A donor in a parabolic wire and a transverse magnetic field

The confinement has ω_x = 1 and ω_z = 1, and B = 0.25 lies along z. In effective atomic units and without spin, H = ½(p + A)² + ½x² + ½z² − 1/r, with A = (0, 0.25x, 0). Enclose E, the lowest level with even parity under (x, y) → (−x, −y) and odd parity under z → −z, in the 3D continuum.

Bounds, including intermediate ones, are rounded outwards (lower ones down, upper ones up). Gaps and percentages come from the printed numbers.

Expanded, H = H₀ − 1/r with H₀ = ½p² + 0.53125x² + ½z² + 0.25x p_y. Its normal modes have Ω⁴ − 1.0625Ω² = 0, or Ω = 0 and 1.0308; Ω = 1 along z, with one quantum of 1 for the odd parity. So its spectrum in the sector starts at E₀ ≈ 2.015.

By the diamagnetic inequality in the half-space z > 0, 0.155(p + A)² − 1/r ≥ −0.125/0.31. The rest of H is at least 1.6701, so E ≥ 1.2668. Giving 0.16p² to the attraction puts its level n = 2 at −0.125/0.32. Then H₀ − 0.16p² has Ω⁴ − 0.7225Ω² = 0, or Ω = 0 and 0.85; Ω = 0.8246 along z, with one quantum of 0.8246 for the odd parity, so it's at least 1.6619. Together, E ≥ 1.2712. From above, the trial function r e^(−λr) with nℓ, m = 2p, 0 has ⟨H⟩ = 0.5λ² − 0.5λ + (195/64)/λ², and λ = 1.7 gives E ≤ 1.6493.

To prove E ≥ ε, show that H − ε has no negative eigenvalue. For a share t of the kinetic energy, write H − ε = [t(p² + λ²)/2 − 1/r] + W. The bracket is diagonal in the Sturmians, which are Coulomb functions with the common exponent λ and ⟨1/r⟩ = 1. Its entries are tλn − 1, with n = radial nodes + ℓ + 1, so only the first few are negative. If W ≥ 0, then W ≥ WP(PWP)⁻¹PW for any projector P (Aronszajn), and with P on a few Sturmians that leaves a finite matrix. For one function φ, with w = ⟨s, Wφ⟩ on each Sturmian s, the determinant changes sign, so that one negative eigenvalue is lifted, if ⟨φ, Wφ⟩ + Σw²/(tλn − 1) < 0. Sturmians left out of a table have w = 0.

Take t = 0.22, λ = 2 and ε = 1.339. Then H₀ − 0.11p² has Ω⁴ − 0.82875Ω² = 0, or Ω = 0 and 0.91036; Ω = 0.88318 along z, with one quantum of 0.88318 for the odd parity, so it's at least 1.7799. That is at least ε + tλ²/2 = 1.779, so W ≥ 0. For the single Sturmian φ with nℓ, m = 2p, 0,
  Wφ = [3.12/r − 3.339 + 0.53125x² + ½z² + 0.25x p_y]φ.
The table has each operator's element between s and φ at λ = 1. By scaling, w is their sum with the weights −3.339/2 = −1.6695, 0.53125/2³ ≈ 0.066406, 0.5/2³ = 0.0625 and 0.25/2 = 0.125, plus 3.12 for s = φ.
s (nℓ, m) | overlap | x² | z² | x p_y | w | tλn − 1 | w²/(tλn − 1)
2p, 0 | 2 | 3 | 9 | 0 | 0.5427 | −0.12 | −2.454
3p, 0 | −1 | −9/2 | −27/2 | 0 | 0.5269 | 0.32 | 0.8676
4p, 0 | 0 | 9√10/10 | 27√10/10 | 0 | 0.7226 | 0.76 | 0.6870
4f, 2 | 0 | 2√3 | 0 | √3/2 | 0.3383 | 0.76 | 0.1506
4f, 0 | 0 | −6√10/5 | 12√10/5 | 0 | 0.2223 | 0.76 | 0.06502
4f, −2 | 0 | 2√3 | 0 | −√3/2 | 0.1218 | 0.76 | 0.01952
5p, 0 | 0 | −3√5/10 | −9√5/10 | 0 | −0.1703 | 1.2 | 0.02417
5f, 2 | 0 | −√6/2 | 0 | 0 | −0.08133 | 1.2 | 0.005512
5f, 0 | 0 | 3√5/5 | −6√5/5 | 0 | −0.07861 | 1.2 | 0.0051
5f, −2 | 0 | −√6/2 | 0 | 0 | −0.08133 | 1.2 | 0.005512
The last column and ⟨φ, Wφ⟩ = 0.5427 add up to −0.081 < 0. That lifts the bracket's only negative entry, so E ≥ 1.339.

Now P takes all Sturmians with n ≤ N. The upper bound is Rayleigh–Ritz's in the same shells, with its own λ, and both are checked in interval arithmetic.
N | functions | λ | t | lower | upper | gap/binding | seconds, given λ
2 | 1 | 1.9 | 0.233 | 1.342 | 1.65 | 0.51 | 0.01
3 | 2 | 2.6 | 0.148 | 1.357 | 1.54 | 0.30 | 0.01
4 | 6 | 2.1 | 0.194 | 1.381 | 1.447 | 0.11 | 0.02
6 | 19 | 2.1 | 0.188 | 1.397 | 1.4169 | 0.033 | 0.02
8 | 44 | 2.5 | 0.145 | 1.4082 | 1.4120 | 0.0063 | 0.03
11 | 110 | 2.5 | 0.145 | 1.41016 | 1.41078 | 0.0010 | 0.08
15 | 280 | 2.5 | 0.144 | 1.410505 | 1.410556 | 8.4e-5 | 0.5
18 | 489 | 3 | 0.109 | 1.4105359 | 1.4105415 | 9.3e-6 | 1
With E₀ ≈ 2.015388203, the binding energy obeys 0.6048467 ≤ E₀ − E ≤ 0.6048524, and relative gaps use its lower end. The earlier lower bounds fall short of the best upper one by 24% (diamagnetic inequality), 23% (shared kinetic energy) and 12% (one-function projection).

Keeping only the lowest angular momenta, at N = 15 and the same λ, with t searched afresh:
max ℓ | its weight in ψ at N = 18 (uncertified) | lower | upper
1 | 0.9083 | 1.371 | 1.501
3 | 0.0793 | 1.4007 | 1.428
5 | 0.0104 | 1.4077 | 1.4144
7 | 0.0016 | 1.40976 | 1.41145
9 | 2.8e-4 | 1.41031 | 1.41077

The best Ritz function's moments (uncertified), with the first trial's in brackets, are ⟨1/r⟩ ≈ 0.730 (0.850), ⟨x²⟩ ≈ 0.434 (0.519), ⟨y²⟩ ≈ 1.27 (0.519), ⟨z²⟩ ≈ 1.32 (1.56) and ⟨L_z⟩ ≈ 0.0524 (0).

Varying B:
B | E₀ | binding at least | at most
0.0875 | 2.002 | 0.60025 | 0.60030
0.175 | 2.008 | 0.60219 | 0.60225
0.25 | 2.015 | 0.60484 | 0.60486
0.35 | 2.030 | 0.60960 | 0.60967

The sector's lowest level of H + gz² is concave in g, and its slope is the mean ⟨z²⟩. So the chords between lower bounds at ±g and E ≤ 1.4105415 enclose that mean.
g | lower at g | lower at −g | mean ≥ | ≤
0.1 | 1.5372374 | 1.2718944 | 1.26 | 1.39
0.01 | 1.4236884 | 1.3972635 | 1.314 | 1.328
0.002 | 1.4131757 | 1.4078895 | 1.3171 | 1.3260